How a Zeeman field on C6 polarizes the rest of pyrazinium

Pyrazinium, C₄H₅N₂⁺, is the planar ring NH–CH–CH–N–CH–CH, numbered 1 to 6 in that order. The ring atoms lie on a circle in the yz plane, with z pointing from its centre to N1 and numbers increasing from +z towards +y, and outside bonds are radial. Its bonds, and their symmetric copies, are N1–C2 = 1.34, C2–C3 = 1.40, C3–N4 = 1.33, N–H = 1.01 and C–H = 1.09 Å. Ĥ is the Coulomb Hamiltonian of 6 π electrons (36 more are frozen) in 6 orbitals: π₁² π₂² π₃² of Hartree–Fock (RHF) in cc-pVDZ, and the 3 virtual π combinations closest to the STO-3G space. Its rounded integrals define a finite-basis problem, not the continuum one. Energies are in Eh, with totals counted from E(RHF) = −263.053 Eh. The Fock levels are π₁ −0.824 (48% on N1), π₂ −0.671 (42% on N4), π₃ −0.569 (27% each on C2 and C6), π₄ −0.073 (29% on N4), π₅ −0.003 (27% each on C3 and C5) and π₆ 0.200. Percentages are uncertified weights of orbitals on atoms and, below, of vectors in excitations i → a of the RHF determinant (only the largest are listed).

ψ is the lowest of 95 ¹A₁ states (in C₂v), with energy E₀. Let O_b be the π spin S_z on atom b, in Löwdin-orthogonalized projections of the valence STO-3G functions. Adding −εO_a to Ĥ, where a is C6, changes ⟨O_b⟩ by εR_b to first order. Bound R_b, first when b is C5. Bounds are rounded outwards. Widths are taken from the printed bounds; other table entries, intermediate steps and diagnostics use unrounded values.

As an exception, the self-response's ratio to the uncoupled one comes from the printed numbers. Its range is rounded outwards.

R_b = 2⟨f|K⁻¹|g⟩, where K = Ĥ − E₀, and f and g are O_aψ and O_bψ, both triplets. An untimed diagonalization, then verified, supplies ψ and the gap in K ⪰ Δ for each symmetry in which f has a part:
symmetry | states | lowest state | Δ | f consists of | ‖f‖ | ‖g‖ | ⟨f, g⟩
³A₁ | 93 | 59% π₃ → π₅ | 0.193 | 49% π₃ → π₅ and 23% π₁ → π₄ | 0.2863 | 0.296 | −0.0532
³B₂ | 96 | 85% π₃ → π₄ | 0.206 | 38% π₃ → π₄ and 27% π₁ → π₅ | 0.2734 | 0.265 | −0.0241

For any x and y, with residuals r = f − Kx and s = g − Ky, J = ⟨f, y⟩ + ⟨x, s⟩ is off by ⟨r|K⁻¹|s⟩. As ‖2K⁻¹ − 1/Δ‖ ≤ 1/Δ, R_b lies in 2J + (⟨r, s⟩ ± ‖r‖‖s‖)/Δ, summed over symmetries (Barnsley–Robinson). With x = y = 0 this is (−0.05321 ± 0.2863×0.2960)/0.193 + (−0.02405 ± 0.2734×0.2650)/0.206 ≈ [−1.19, 0.40]. Taking x = f/ω, with f's mean excitation energy ω = 0.265 and 0.297, and y likewise, gives −0.5758 + (−0.01393 ± 0.1476×0.1550)/0.193 + (−0.001801 ± 0.1094×0.07841)/0.206 ≈ [−0.82, −0.49]. Later rows make J stationary in larger spaces: the span of O_cψ over all atoms c, or excitations of the determinant. Widths are relative to the uncertified R_b = −0.635.
x and y | dimension | ms | 2J | centre shift | ± | R_b | relative width | R_a
x = y = 0 | 0 | 1 | 0 | −0.392 | 0.791 | [−1.19, 0.40] | 250% | [0.00, 1.58]
x ∝ f, y ∝ g | 2 | 1 | −0.576 | −0.081 | 0.16 | [−0.82, −0.49] | 52% | [1.12, 1.47]
span of all O_cψ | 5 | 2 | −0.561 | −0.102 | 0.149 | [−0.82, −0.51] | 49% | [1.16, 1.48]
singles | 9 | 2 | −0.467 | −0.364 | 0.676 | [−1.51, −0.15] | 214% | [0.92, 2.29]
up to doubles | 54 | 2 | −0.464 | −0.388 | 0.599 | [−1.46, −0.25] | 191% | [1.02, 2.23]
up to triples | 135 | 2 | −0.629 | −0.028 | 0.056 | [−0.72, −0.60] | 19% | [1.26, 1.38]
up to quadruples | 180 | 2 | −0.6305 | −0.0224 | 0.0269 | [−0.680, −0.625] | 8.7% | [1.271, 1.326]

The 5 vectors made from the correlated ψ give an interval 3.9 times narrower than the 54 excitations of the determinant.

For all atoms, beside the uncertified sum over uncoupled RHF orbitals:
b | bonds from C6 | ⟨f, g⟩ | uncoupled | x ∝ f, y ∝ g | span of all O_cψ | up to quadruples | first of all the trial spaces to fix the sign
C6 | 0 | 0.1567 | 0.378 | [1.12, 1.47] | [1.16, 1.48] | [1.271, 1.326] | x ∝ f, y ∝ g
N1 | 1 | −0.0702 | −0.118 | [−0.67, −0.44] | [−0.68, −0.45] | [−0.581, −0.534] | x ∝ f, y ∝ g
C5 | 1 | −0.0773 | −0.146 | [−0.82, −0.49] | [−0.82, −0.51] | [−0.680, −0.625] | x ∝ f, y ∝ g
C2 | 2 | 0.0072 | −0.026 | [−0.01, 0.35] | [0.01, 0.33] | [0.137, 0.191] | span of all O_cψ
N4 | 2 | 0.0127 | −0.007 | [0.09, 0.37] | [0.12, 0.39] | [0.227, 0.276] | x ∝ f, y ∝ g
C3 | 3 | −0.0292 | −0.081 | [−0.64, −0.31] | [−0.67, −0.36] | [−0.532, −0.477] | x ∝ f, y ∝ g

The signs provably alternate with the number of bonds. The uncoupled estimate has the wrong sign at C2 and N4. By the best bounds on R_a, the self-response is 3.36 to 3.51 times the uncoupled one.